15 strictly correlated electrons in a harmonic dot

In the continuous plane, 15 electrons have the angle-averaged density ρ of oscillator orbitals of unit length. By radial nodes and angular momentum, the occupations are 2 in (0, 0), 4 in (0, 1), 4 in (0, 2), 2 in (1, 0) and 3 in (0, 3). Pairs at distance d repel with w = 1/d. V is the least mean repulsion of any plan, a joint distribution of the 15 positions with density ρ.

Bounds on V are rounded outwards (lower ones down, upper ones up), and percentages come from the printed numbers unless stated otherwise.

A first bound uses only ∫r²ρ = 2·1 + 4·2 + 4·3 + 2·3 + 3·4 = 40. As Σ_{i<j} d² = 15Σ|r_i|² − |Σr_i|², the mean d² of the 105 pairs is at most (1/7)·40 ≈ 5.71, and since w is falling and convex in d², V is at least 105 times w at that d²: V ≥ 43.9.

Upper bounds. The mean number N(r) within r is 1, 2, … at r = 0.529, 0.775, 0.963, 1.12, 1.25, 1.36, 1.47, 1.58, 1.68, 1.79, 1.91, 2.04, 2.20, 2.44. Cut ρ into 1500 thin annuli of equal weight, deal them into 100 equally likely configurations, optimize each one's angles and rotate it at random. Placing electrons at N(r) = t, 1 + t, 2 + t, … for 0 < t < 1 gives V ≤ 57.494, the zigzag t, 2 − t, 2 + t, 4 − t, 4 + t, … gives 57.431, and annealing the deal gives 57.355 (5 s).

Lower bounds. Suppose w ≥ g = u(r) + u(r′) + Σ_{l≤L} K_l(r, r′) cos lθ at all radii and mutual angles θ, where each kernel K_l is positive semidefinite. Summed over all pairs and self-pairs, its term is a sum of squared multipole moments, which average at least those of ρ (zero for l > 0). So V ≥ 14∫ρu + ½∬ρρK₀ − ½Σ∫ρK_l(r, r). A semidefinite program finds g in 20 radial splines, and interval arithmetic checks it everywhere, lowering it slightly where needed. Gaps to the best plan are relative to its repulsion:
L | unknowns | V ≥ | gap | time | g at r = r′ = 1.5
0 | 210 | 38.263 | 33% | 5 s | 0.333
1 | 420 | 49.407 | 14% | 7 s | 0.470 + 0.206 cos θ
2 | 630 | 53.825 | 6.2% | 8 s | 0.551 + 0.324 cos θ + 0.106 cos 2θ
3 | 840 | 55.813 | 2.7% | 7 s | 0.606 + 0.407 cos θ + 0.171 cos 2θ + 0.061 cos 3θ
4 | 1050 | 56.719 | 1.1% | 10 s | 0.645 + 0.469 cos θ + 0.224 cos 2θ + 0.101 cos 3θ + 0.035 cos 4θ
6 | 1470 | 57.268 | 0.15% | 15 s | 0.690 + 0.544 cos θ + 0.286 cos 2θ + 0.152 cos 3θ + 0.075 cos 4θ + 0.033 cos 5θ + 0.010 cos 6θ
8 | 1890 | 57.311 | 0.077% | 19 s | 0.700 + 0.560 cos θ + 0.300 cos 2θ + 0.164 cos 3θ + 0.085 cos 4θ + 0.041 cos 5θ + 0.016 cos 6θ + 0.004 cos 7θ
12 | 2730 | 57.313 | 0.073% | 42 s | 0.700 + 0.560 cos θ + 0.299 cos 2θ + 0.163 cos 3θ + 0.085 cos 4θ + 0.040 cos 5θ + 0.016 cos 6θ + 0.004 cos 7θ
Terms of g under 0.0005 in size are left out.

So 57.313 ≤ V ≤ 57.355. What follows is uncertified. In the best plan, multipole fluctuations account for 3% of the unrounded gap (l = 0), 5% (l = 1), 6% (l = 2), 8% (l = 3), 2% (l = 4) and 2% (l = 7). The rest is any other l, w − g on the plan's pairs, and discretization.

The bound's derivative approximates the Kantorovich potential v = δV/δρ; a trap −v would balance the repulsion. The last three columns are averages over the best plan, for an electron at r and for the count within r:
r | N(r) | ρ | v − v(2.9) | r² × outward force | distance to nearest neighbour | count's variance
0.23 | 0.21 | 1.2 | 5.66 | 0.02 | 1.0 | 0.2
0.4 | 0.60 | 1.1 | 5.56 | 0.13 | 0.94 | 0.2
0.8 | 2.12 | 0.97 | 5.11 | 0.95 | 1.0 | 0.6
1.1 | 3.89 | 1.0 | 4.59 | 2.47 | 1.0 | 0.5
1.3 | 5.46 | 1.0 | 4.14 | 4.19 | 1.0 | 0.7
1.4 | 6.34 | 1.0 | 3.88 | 5.25 | 1.0 | 0.4
1.6 | 8.23 | 0.95 | 3.30 | 7.80 | 1.0 | 0.2
1.8 | 10.09 | 0.79 | 2.69 | 9.79 | 1.0 | 2.1
1.9 | 10.94 | 0.69 | 2.39 | 10.87 | 1.1 | 0.9
2.2 | 12.99 | 0.39 | 1.53 | 12.88 | 1.1 | 0.6
2.6 | 14.43 | 0.13 | 0.574 | 14.23 | 1.4 | 0.2
2.9 | 14.82 | 0.041 | 0 | 14.63 | 1.6 | 0.1

How closely the rounded series for g follow w at r = r′ = 1.5 (rounded and not yet lowered, they can slightly exceed it):
θ | w | L = 1 | L = 2 | L = 4 | L = 12
15° | 2.554 | 0.669 | 0.956 | 1.381 | 1.667
30° | 1.288 | 0.648 | 0.885 | 1.146 | 1.238
45° | 0.871 | 0.616 | 0.780 | 0.870 | 0.870
60° | 0.667 | 0.573 | 0.660 | 0.649 | 0.663
75° | 0.548 | 0.523 | 0.543 | 0.518 | 0.548
90° | 0.471 | 0.470 | 0.445 | 0.456 | 0.470
105° | 0.420 | 0.417 | 0.375 | 0.419 | 0.419
120° | 0.385 | 0.367 | 0.336 | 0.382 | 0.385
150° | 0.345 | 0.292 | 0.323 | 0.333 | 0.344
180° | 0.333 | 0.264 | 0.333 | 0.334 | 0.333

Each program's dual is a relaxed pair distribution. In any plan 15 + 2⟨Σ_{i<j} cos lθ⟩ is a mean square, but these distributions need to keep it nonnegative only for l ≤ L:
l | L = 1 | L = 2 | L = 4 | L = 12 | plan
1 | 0.3 | 0.1 | 0.3 | 0.3 | 0.4
2 | −189 | 1.5 | 0.5 | 1.1 | 0.8
3 | 56 | −179 | 1.3 | 0.6 | 0.9
4 | 205 | 66 | 8 | 3 | 2.7
5 | −49 | 35 | −128 | 10 | 10
6 | −154 | 179 | 85 | 7 | 11